Ising model on the Cairo pentagonal lattice, with J₁, J₂ and J₃

The infinite Cairo pentagonal lattice has sites (0,0), (4,4) of type A and (1,−3), (−3,−1), (3,1), (−1,3) of type B, repeated with periods (8,0) and (0,8), with metric R² = x² + y². Each site has a spin σ = ±1, and H = Σ J σᵢσⱼ, counting each pair once, with couplings labelled by symmetry class.

class | R² | example | pairs per site
1 | 8 | (5,−1) to (3,1), B–B | 1/3
2 | 10 | (0,0) to (3,1), A–B | 4/3
3 | 20 | (3,1) to (−1,3), B–B | 4/3

Bound the ground-state energy per site, E₀, for (J₁, J₂, J₃) = (5, −1, 1), (5, −4, −1) and (3, 1, 1).

With spatial averages C = ⟨σᵢσⱼ⟩, the energy per site is E = (1/3)J₁C₁ + (4/3)J₂C₂ + (4/3)J₃C₃. An inequality that holds in every state of a small cluster can be averaged over all the cluster's symmetry images. That makes it a linear constraint on these moments in any configuration, periodic or not. Below, a, b, c, … are the values on a cluster's sites, in order, and brackets give the classes of their pairs. Each step adds a constraint that the last optimum violates, and minimizes E again. The steps were picked from a wider search, with the final certificate known.

For (5, −1, 1), E = (5/3)C₁ − (4/3)C₂ + (4/3)C₃. Term by term, E ≥ −13/3 at the moments (C₁, C₂, C₃) = (−1, 1, −1).
On the right triangle a (0,0), b (3,1), c (−1,3) [ab, ac in class 2; bc in 3], ⟨(b+c−a)²⟩ = 3 − 4C₂ + 2C₃ ≥ 1, as the sum is odd, so L₁ = 1 − 2C₂ + C₃ ≥ 0. It was −2 at the last optimum; now linear programming gives E ≥ −3 at (−1, 0, −1).
On the triangle a (3,1), b (−1,3), c (1,5) [bc in 1; ab, ac in 3], (a+b+c)² ≥ 1 gives L₂ = 1 + C₁ + 2C₃ ≥ 0. It was −2; now E ≥ −7/3 at (−1, 1/2, 0).
The certificate is E + 7/3 = (2/3)L₁ + (1/3)L₂ + (4/3)(1 + C₁), in which no term is negative. From above, a search of periodic cells suggests σ = −1 only at (1,−3), (−3,−1), (0,0), (3,1), (4,4), (1,5), with periods (8,8), (8,−8) (12-site cell). Per cell 4 of 4, 4 of 16 and 8 of 16 pairs are antiparallel, which matches the optimum, so E₀ = −7/3.
Relative to the ordering energy (a uniformly random configuration’s energy minus this one’s), 7/3, the gap went 86%, 29%, 0, and dropping one constraint reopens it to 29% (L₁) or 29% (L₂). For general couplings the multipliers are −2J₂/3 on L₁, (J₂ + 2J₃)/3 on L₂ and (J₁ − J₂ − 2J₃)/3 on (1 + C₁). Varying J₂ alone, the proof holds for −2 ≤ J₂ ≤ 0. Above 0 the structure is beaten by σ = −1 only at (0,0), (−5,1), (3,1), (7,3), (−4,4), (1,5), with periods (8,8), (8,−8) (12-site cell), with moments (−1, −1/2, 0).

For (5, −4, −1), E = (5/3)C₁ − (16/3)C₂ − (4/3)C₃. With L₁ and L₂, E ≥ −25/3 at (−1, 1, 1).
On the sites of L₂, (b+c−a)² ≥ 1 gives L₃ = 1 + C₁ − 2C₃ ≥ 0. It was −2; now E ≥ −5 at (1, 1, 1).
The certificate is E + 5 = 2L₁ + (5/3)L₃ + (4/3)(1 − C₂). Take σ = +1 everywhere. Per cell 0 of 2, 0 of 8 and 0 of 8 pairs are antiparallel, which matches the optimum, so E₀ = −5.
Relative to the ordering energy, 5, the gap went 67%, 0, and dropping one constraint reopens it to 40% (L₁) or 67% (L₃). As C₃ = 1 + L₁ − 2(1 − C₂), and C₃ ≤ 1 always, any configuration within ε of E₀ has 1 − (3/2)ε ≤ C₃ ≤ 1.

For (3, 1, 1), E = C₁ + (4/3)C₂ + (4/3)C₃. With L₁ to L₃, E ≥ −7/3 at (−1, −1, 0).
On the sites of L₁, (a+b+c)² ≥ 1 gives L₄ = 1 + 2C₂ + C₃ ≥ 0. It was −1; now E ≥ −5/3 at (−1, −1/2, 0).
The certificate is E + 5/3 = (1/3)L₂ + (2/3)L₄ + (2/3)(1 + C₁). Take σ = −1 only at (0,0), (−5,1), (3,1), (7,3), (−4,4), (1,5), with periods (8,8), (8,−8) (12-site cell). Per cell 4 of 4, 12 of 16 and 8 of 16 pairs are antiparallel, which matches the optimum, so E₀ = −5/3.
Relative to the ordering energy, 5/3, the gap went 40%, 0, and dropping one constraint reopens it to 40% (L₂) or 40% (L₄). The simpler choice of σ = −1 only where x ≡ 0, 3, 5 mod 8 (6-site cell) has moments (1, 0, −1), so the certificate's nonzero term is 1 + C₁ = 2, and it lies (2/3)·2 = 4/3 above the lower bound.

The searches whose results were kept took 0.4 s.